Ten impenetrable particles of unequal masses

Point particles of masses 1, 1, 1, 1, 1, 1, 3, 1, 3 and 1 keep that order in a hard box of length 1. H = −Σ(1/mᵢ)∂ᵢ², and ψ vanishes at every contact, so this is a billiard in a 10-simplex. Bound its ground energy E, in units of π².

Bounds are rounded outwards (lower ones down, upper ones up). Percentages come from the printed bounds.

Equal masses m are free fermions with E = 385/m, and adding mass lowers E, so 385/3 ≤ E ≤ 385.

Let s₀, …, s₁₀ be the gaps. Their product φ is positive, and its local energy Hφ/φ, whose minimum is a lower bound (Barta), is 2/(s₀s₁) + 2/(s₁s₂) + 2/(s₂s₃) + 2/(s₃s₄) + 2/(s₄s₅) + 2/(s₅s₆) + 2/(3s₆s₇) + 2/(s₇s₈) + 2/(3s₈s₉) + 2/(s₉s₁₀). Apply AM–GM with the weights (7, 5, 6, 6, 5, 6, 3, 7, 2, 8)/55. The resulting monomial is least at s = (7, 12, 11, 12, 11, 11, 9, 10, 9, 10, 8)/110, so π²E ≥ 8×55³/(5¹⁰·6²⁰·7²¹·8¹⁶·9²¹·10²⁰·11³³·12²⁴)^(1/55), or E ≥ 204.5.

Dropping the kinetic energy of every (k + 1)-th particle turns it into a wall that may stand anywhere. A block between walls costs e/length², and by Hölder the blocks together cost at least (Σ∛e)³. Unequal blocks are triangles and tetrahedra, certified by finite elements. Their e and all cube roots are rounded down.

k | frozen particles | blocks' masses and e | cost
1 | 1, 3, 5, 7, 9 | (1) 1; (1) 1; (1) 1; (1) 1; (1) 1 | (1 + 1 + 1 + 1 + 1)³ ≥ 125.0
1 | 2, 4, 6, 8, 10 | (1) 1; (1) 1; (1) 1; (3) 1/3; (3) 1/3 | (1 + 1 + 1 + 0.693 + 0.693)³ ≥ 84.37
2 | 1, 4, 7, 10 | (1, 1) 5; (1, 1) 5; (1, 3) 3.111 | (1.709 + 1.709 + 1.459)³ ≥ 116.0
2 | 2, 5, 8 | (1) 1; (1, 1) 5; (1, 3) 3.111; (3, 1) 3.111 | (1 + 1.709 + 1.459 + 1.459)³ ≥ 178.1
2 | 3, 6, 9 | (1, 1) 5; (1, 1) 5; (3, 1) 3.111; (1) 1 | (1.709 + 1.709 + 1.459 + 1)³ ≥ 202.9
3 | 1, 5, 9 | (1, 1, 1) 14; (1, 3, 1) 10.83; (1) 1 | (2.410 + 2.212 + 1)³ ≥ 177.6
3 | 2, 6, 10 | (1) 1; (1, 1, 1) 14; (3, 1, 3) 7.028 | (1 + 2.410 + 1.915)³ ≥ 150.9
3 | 3, 7 | (1, 1) 5; (1, 1, 1) 14; (1, 3, 1) 10.83 | (1.709 + 2.410 + 2.212)³ ≥ 253.7
3 | 4, 8 | (1, 1, 1) 14; (1, 1, 3) 10.12; (3, 1) 3.111 | (2.410 + 2.163 + 1.459)³ ≥ 219.4

Each particle moves in k of its k + 1 rows, so E ≥ 125.0 + 84.37 ≥ 209.3, E ≥ (116.0 + 178.1 + 202.9)/2 ≥ 248.5 and E ≥ (177.6 + 150.9 + 253.7 + 219.4)/3 ≥ 267.2. From above, try Πsᵃ, with a power a for each gap.

gap | adjacent Σ1/m | a | Σ(1/m)/(2a − 1) | mean s
s₀ | 1 | 5/4 | 2/3 | 3.5/41 = 0.085
s₁ | 1 + 1 = 2 | 3/2 | 1 | 4/41 = 0.098
s₂ | 1 + 1 = 2 | 3/2 | 1 | 4/41 = 0.098
s₃ | 1 + 1 = 2 | 3/2 | 1 | 4/41 = 0.098
s₄ | 1 + 1 = 2 | 3/2 | 1 | 4/41 = 0.098
s₅ | 1 + 1 = 2 | 3/2 | 1 | 4/41 = 0.098
s₆ | 1 + 1/3 = 4/3 | 5/4 | 8/9 | 3.5/41 = 0.085
s₇ | 1/3 + 1 = 4/3 | 5/4 | 8/9 | 3.5/41 = 0.085
s₈ | 1 + 1/3 = 4/3 | 5/4 | 8/9 | 3.5/41 = 0.085
s₉ | 1/3 + 1 = 4/3 | 5/4 | 8/9 | 3.5/41 = 0.085
s₁₀ | 1 | 5/4 | 2/3 | 3.5/41 = 0.085

With Σ(2a + 1) = 41 and the fourth column's sum, Dirichlet's integral gives π²E ≤ 40×39×(89/9)/4. A polynomial factor improves on it:

degree | terms | E ≤ | excess over 267.2 | time
0 | 1 | 390.8 | 46% | 8 ms
1 | 11 | 389.0 | 46% | 9 ms
2 | 66 | 357.1 | 34% | 20 ms
3 | 286 | 349.9 | 31% | 0.2 s

So 267.2 ≤ E ≤ 349.9, where the lower bound is that of k = 3. The last trial state has the mean gaps (0.079, 0.099, 0.100, 0.100, 0.100, 0.100, 0.087, 0.086, 0.086, 0.085, 0.078).